Temple–Kato bounds from the top down for a quadratic-plus-quartic potential in two dimensions

(a) A particle in two dimensions has H = −∇² + V with V = r⁴/20 + r²/2 (ħ²/2m = 1). E₀ < E₁ < … are its levels with angular momentum ℓ = 1. Starting from a crude lower bound on E₂, enclose E₁ and then E₀.
(b) As in (a), with V = r⁴/20 + 2r².

Bounds are rounded outwards (lower ones down, upper ones up), and energy variances are rounded up. Gaps and percentages come from the rounded numbers as printed.

(a) Writing ψ = re^(iθ)f(r) makes f a radial function in 4 dimensions, with ∇²f = f″ + 3f′/r and weight r³.

The harmonic potential V₀ = r² has levels eₙ = 4n + 4. Since
  V − V₀ + 5/4 = r⁴/20 − r²/2 + 5/4 = (1/20)(r² − 5)² ≥ 0
min–max gives E₂ ≥ 12 − 5/4 = 43/4.

Write η for a state's mean energy and σ² for its variance. For χ = (r² − 2)φ with φ = e^(−r²/2), (H − 7)χ = (r⁶/20 − 3r⁴/5 + 2r² − 2)φ. Averaging over the normalized φ², ⟨rⁿ⁺²⟩/⟨rⁿ⟩ = (n + 4)/2, so ⟨r²⟩ = 2, ⟨r⁴⟩ = 6, ⟨r⁶⟩ = 24, ⟨r⁸⟩ = 120, ⟨r¹⁰⟩ = 720 and ⟨r¹²⟩ = 5040. Then
  ‖χ‖² = ⟨r⁴ − 4r² + 4⟩ = 6 − 8 + 4 = 2
  (χ, (H − 7)χ) = ⟨r⁸/20 − 7r⁶/10 + 16r⁴/5 − 6r² + 4⟩ = 6 − 84/5 + 96/5 − 12 + 4 = 2/5
  ‖(H − 7)χ‖² = ⟨r¹²/400 − 3r¹⁰/50 + 14r⁸/25 − 13r⁶/5 + 32r⁴/5 − 8r² + 4⟩ = 63/5 − 216/5 + 336/5 − 312/5 + 192/5 − 16 + 4 = 3/5
so η₁ = 7 + (2/5)/2 = 36/5 and σ₁² = (3/5)/2 − (1/5)² = 13/50. As (H − E₁)(H − 43/4) ≥ 0, E₁ ≥ 36/5 − (13/50)/(43/4 − 36/5) = 506/71 > 7.1267.

Now E₁ ≥ 7 serves in Temple's inequality for the lowest level. For f = φ = e^(−9r²/20), (H − 18/5)f = (r⁴/20 − 31r²/100)φ. Averaging over the normalized φ², ⟨rⁿ⁺²⟩/⟨rⁿ⟩ = 5(n + 4)/9, so ⟨r²⟩ = 20/9, ⟨r⁴⟩ = 200/27, ⟨r⁶⟩ = 8000/243 and ⟨r⁸⟩ = 400000/2187. Then
  (f, (H − 18/5)f) = ⟨r⁴/20 − 31r²/100⟩ = 10/27 − 31/45 = −43/135
  ‖(H − 18/5)f‖² = ⟨r⁸/400 − 31r⁶/1000 + 961r⁴/10000⟩ = 1000/2187 − 248/243 + 961/1350 = 16241/109350
so η = 18/5 − 43/135 = 443/135 and σ² = 16241/109350 − (43/135)² < 0.0471. Thus E₀ ≥ 443/135 − 0.0471/(7 − 443/135) > 3.2688.

Since E₀ ≤ 443/135, also (H − 443/135)(H − E₁) ≥ 0, and χ gives Kato's E₁ ≤ 36/5 + (13/50)/(36/5 − 443/135) = 38439/5290 < 7.2664.

So 3.2688 ≤ E₀ ≤ 3.2815, a gap of 0.39% of the height above the bottom of the well. Numerically (uncertified) E₀ ≈ 3.27601. On the same scale the lower bound misses it by 0.22%, and the upper by 0.17%. The interval 7.1267 ≤ E₁ ≤ 7.2664, around the numerical 7.20089, is 3.6% of the numerical spacing. Note that η₁ ≈ 7.20000 lies below E₁, so it is no upper bound.

(b) The harmonic potential V₀ = 9r²/4 has levels eₙ = (3/2)(4n + 4). Since
  V − V₀ + 1/3 = r⁴/20 − r²/4 + 1/3 = (1/20)(r² − 5/2)² + 1/48 ≥ 0
min–max gives E₂ ≥ 18 − 1/3 = 53/3.

For χ = (r² − 4/3)φ with φ = e^(−3r²/4), (H − 12)χ = (r⁶/20 − 19r⁴/60 + r²/3)φ. Averaging over the normalized φ², ⟨rⁿ⁺²⟩/⟨rⁿ⟩ = (n + 4)/3, so ⟨r²⟩ = 4/3, ⟨r⁴⟩ = 8/3, ⟨r⁶⟩ = 64/9, ⟨r⁸⟩ = 640/27, ⟨r¹⁰⟩ = 2560/27 and ⟨r¹²⟩ = 35840/81. Then
  ‖χ‖² = ⟨r⁴ − 8r²/3 + 16/9⟩ = 8/3 − 32/9 + 16/9 = 8/9
  (χ, (H − 12)χ) = ⟨r⁸/20 − 23r⁶/60 + 34r⁴/45 − 4r²/9⟩ = 32/27 − 368/135 + 272/135 − 16/27 = −16/135
  ‖(H − 12)χ‖² = ⟨r¹²/400 − 19r¹⁰/600 + 481r⁸/3600 − 19r⁶/90 + r⁴/9⟩ = 448/405 − 1216/405 + 3848/1215 − 608/405 + 8/27 = 16/243
so η₁ = 12 + (−16/135)/(8/9) = 178/15 and σ₁² = (16/243)/(8/9) − (2/15)² = 38/675. As (H − E₁)(H − 53/3) ≥ 0, E₁ ≥ 178/15 − (38/675)/(53/3 − 178/15) = 9284/783 > 11.85696.

Now E₁ ≥ 35/3 serves in Temple's inequality for the lowest level. For f = φ = e^(−3r²/4), (H − 6)f = (r⁴/20 − r²/4)φ. With the same moments,
  (f, (H − 6)f) = ⟨r⁴/20 − r²/4⟩ = 2/15 − 1/3 = −1/5
  ‖(H − 6)f‖² = ⟨r⁸/400 − r⁶/40 + r⁴/16⟩ = 8/135 − 8/45 + 1/6 = 13/270
so η = 6 − 1/5 = 29/5 and σ² = 13/270 − (1/5)² = 11/1350. Thus E₀ ≥ 29/5 − (11/1350)/(35/3 − 29/5) = 835/144 > 5.79861.

Since E₀ ≤ 29/5, also (H − 29/5)(H − E₁) ≥ 0, and χ gives Kato's E₁ ≤ 178/15 + (38/675)/(178/15 − 29/5) = 48632/4095 < 11.87595.

So 5.79861 ≤ E₀ ≤ 5.80000, a gap of 0.024% of the height above the bottom of the well. Numerically (uncertified) E₀ ≈ 5.799142. On the same scale the lower bound misses it by 0.0092%, and the upper by 0.015%. The interval 11.85696 ≤ E₁ ≤ 11.87595, around the numerical 11.861661, is 0.31% of the numerical spacing.